Free energy of a lattice gas with plaquette interactions

Each site of the infinite square lattice is empty (0) or occupied (1). Every 2×2 block has Boltzmann weight 2 with just an adjacent pair or just a diagonal pair; 1 with three particles or four particles; and is otherwise forbidden. Bound κ = lim Z^(1/N), where Z sums these weights on a rectangle of N sites with free boundaries. The free energy per site is −kT ln κ.

Bounds are rounded outwards (lower ones down, upper ones up). Gaps and percentages come from the printed numbers.

Let λₙ and μₙ be the growth factors of Z per row on an open strip and on a cylinder, with rows of n sites. Building Z column by column instead uses a matrix S that is symmetric, because the weights are mirror symmetric. Rayleigh's principle for S, with half of a strip as trial vector, gives κ^(n−m) ≥ λₙ/λₘ for odd m < n, and tr Sⁿ gives κⁿ ≤ μₙ for even n (Calkin–Wilf).

Each growth factor is the top eigenvalue of a transfer matrix T. Rows equivalent under spatial symmetry form one class, as do those joined by a slash, which continue alike. Entry (i, j) sums the weights of all rows of class j that can follow one of class i. Rows that are forbidden, or that nothing can follow, are left out.

Strip of 1, on 0, 1: T = [1 1; 1 1], so λ₁ = 2.
Strip of 2, on 00, 01, 11: T = [0 0 2; 0 4 1; 2 2 1] has the characteristic factor x² − 3x − 8, so λ₂ = (3 + √41)/2 ≈ 4.7016.
Cylinder of 2, joined both ways round, on 00, 01, 11: T = [0 0 4; 0 8 1; 4 2 1] has the characteristic factor x³ − 9x² − 10x + 128, so μ₂ ≈ 8.3667.
Strip of 3, on 000, 001, 010/101, 011, 111: T = [0 0 0 0 4; 0 0 0 4 2; 0 0 8 4 1; 0 4 4 3 1; 4 4 2 2 1] maps (11, 20, 58, 41, 31) to (124, 226, 659, 466, 353), so 124/11 ≤ λ₃ ≤ 353/31. Numerically, λ₃ ≈ 11.360.
Cylinder of 3, on 000, 001, 011, 111: T = [0 0 0 8; 0 0 8 2; 0 8 8 1; 8 6 3 1] maps (27, 40, 59, 48) to (384, 568, 840, 681), so 681/48 ≤ μ₃ ≤ 840/59. Numerically, μ₃ ≈ 14.221.
Strip of 4, on 0000, 0001, 0010, 0011, 0101, 0110, 0111, 1001, 1011, 1111: T = [0 0 0 0 0 0 0 0 0 8; 0 0 0 0 0 0 8 0 0 4; 0 0 0 0 0 0 4 0 8 2; 0 0 0 8 0 0 2 0 4 2; 0 0 0 0 16 4 4 0 8 1; 0 0 0 0 8 4 4 8 4 1; 0 8 4 2 4 2 3 4 3 1; 0 0 0 0 0 8 8 0 0 2; 0 0 8 4 8 2 3 0 6 1; 8 8 4 4 2 1 2 2 2 1] maps (5, 9, 13, 10, 40, 29, 22, 16, 28, 17) to (136, 244, 346, 270, 1085, 781, 593, 442, 773, 462), so 346/13 ≤ λ₄ ≤ 442/16. Numerically, λ₄ ≈ 27.175.
Cylinder of 4, on 0000, 0001, 0011, 0101, 0111, 1111: T = [0 0 0 0 0 16; 0 0 0 0 16 4; 0 0 16 0 8 2; 0 0 0 32 16 1; 0 16 8 8 9 1; 16 16 8 2 4 1] maps (5, 9, 8, 44, 19, 12) to (192, 352, 304, 1724, 743, 464), so 304/8 ≤ μ₄ ≤ 1724/44. Numerically, μ₄ ≈ 39.098.
Cylinder of 6, on 000000, 000001, 000011, 000101, 000111, 001001, 001011, 001111, 010101, 010111, 011011, 011111, 111111: T = [0 0 0 0 0 0 0 0 0 0 0 0 64; 0 0 0 0 0 0 0 0 0 0 0 64 16; 0 0 0 0 0 0 0 64 0 0 0 32 8; 0 0 0 0 0 0 0 0 0 64 0 48 4; 0 0 0 0 64 0 0 32 0 16 0 20 4; 0 0 0 0 0 0 0 0 0 0 64 32 4; 0 0 0 0 0 0 64 16 0 32 16 24 2; 0 0 64 0 32 0 32 20 0 8 8 12 2; 0 0 0 0 0 0 0 0 128 96 48 24 1; 0 0 0 64 16 0 64 8 32 44 20 17 1; 0 0 0 0 0 64 64 16 32 40 24 16 1; 0 64 32 48 20 16 48 12 8 17 8 11 1; 64 96 48 24 24 12 24 12 2 6 3 6 1] maps (15, 24, 23, 48, 30, 42, 50, 35, 206, 103, 100, 66, 49) to (3136, 5008, 4744, 9956, 6204, 8708, 10338, 7246, 42689, 21327, 20665, 13642, 10139), so 4744/23 ≤ μ₆ ≤ 3136/15. Numerically, μ₆ ≈ 207.03.

Each eigenvalue lies between a Rayleigh quotient and the largest ratio (Tv)ᵢ/vᵢ of a positive vector (Collatz–Wielandt), and what follows uses those enclosures unrounded, or the exact values. The table skips some odd n, takes the best m, and gives the least gap so far in ln κ over the estimated entropy, Δ ≈ 0.40 per site.
n | m | κ ≥ | κ ≤ | gap/Δ | time
2 | 1 | 2.3507 | 2.8926 | 52% | <0.01 s
3 | 1 | 2.3832 | – | 48% | <0.01 s
4 | 3 | 2.3921 | 2.5006 | 11% | <0.01 s
5 | 3 | 2.4035 | – | 9.9% | <0.01 s
6 | 5 | 2.4078 | 2.4323 | 2.5% | <0.01 s
8 | 7 | 2.4132 | 2.4194 | 0.64% | <0.01 s
10 | 9 | 2.4150 | 2.4168 | 0.19% | 0.01 s
12 | 11 | 2.41568 | 2.41617 | 0.051% | 0.03 s
14 | 13 | 2.41588 | 2.41603 | 0.016% | 0.1 s
16 | 15 | 2.415949 | 2.415995 | 0.0048% | 0.7 s

Parity matters here: λ₃/λ₂ = 2.41624 exceeds κ and μ₅^(1/5) = 2.41584 is below κ. In ln κ, the row n = 4 lies 2.5% of Δ below the best lower bound and 8.6% above the best upper one, whereas the naive λ₄^(1/4) = 2.283 lies 14% below the lower.

Altogether 0.882092 ≤ ln κ ≤ 0.882112. Averaging each interaction independently, like Pauling, gives κ ≈ 2 × 17/16 = 2.1250, whose logarithm lies 32% of Δ below the lower bound.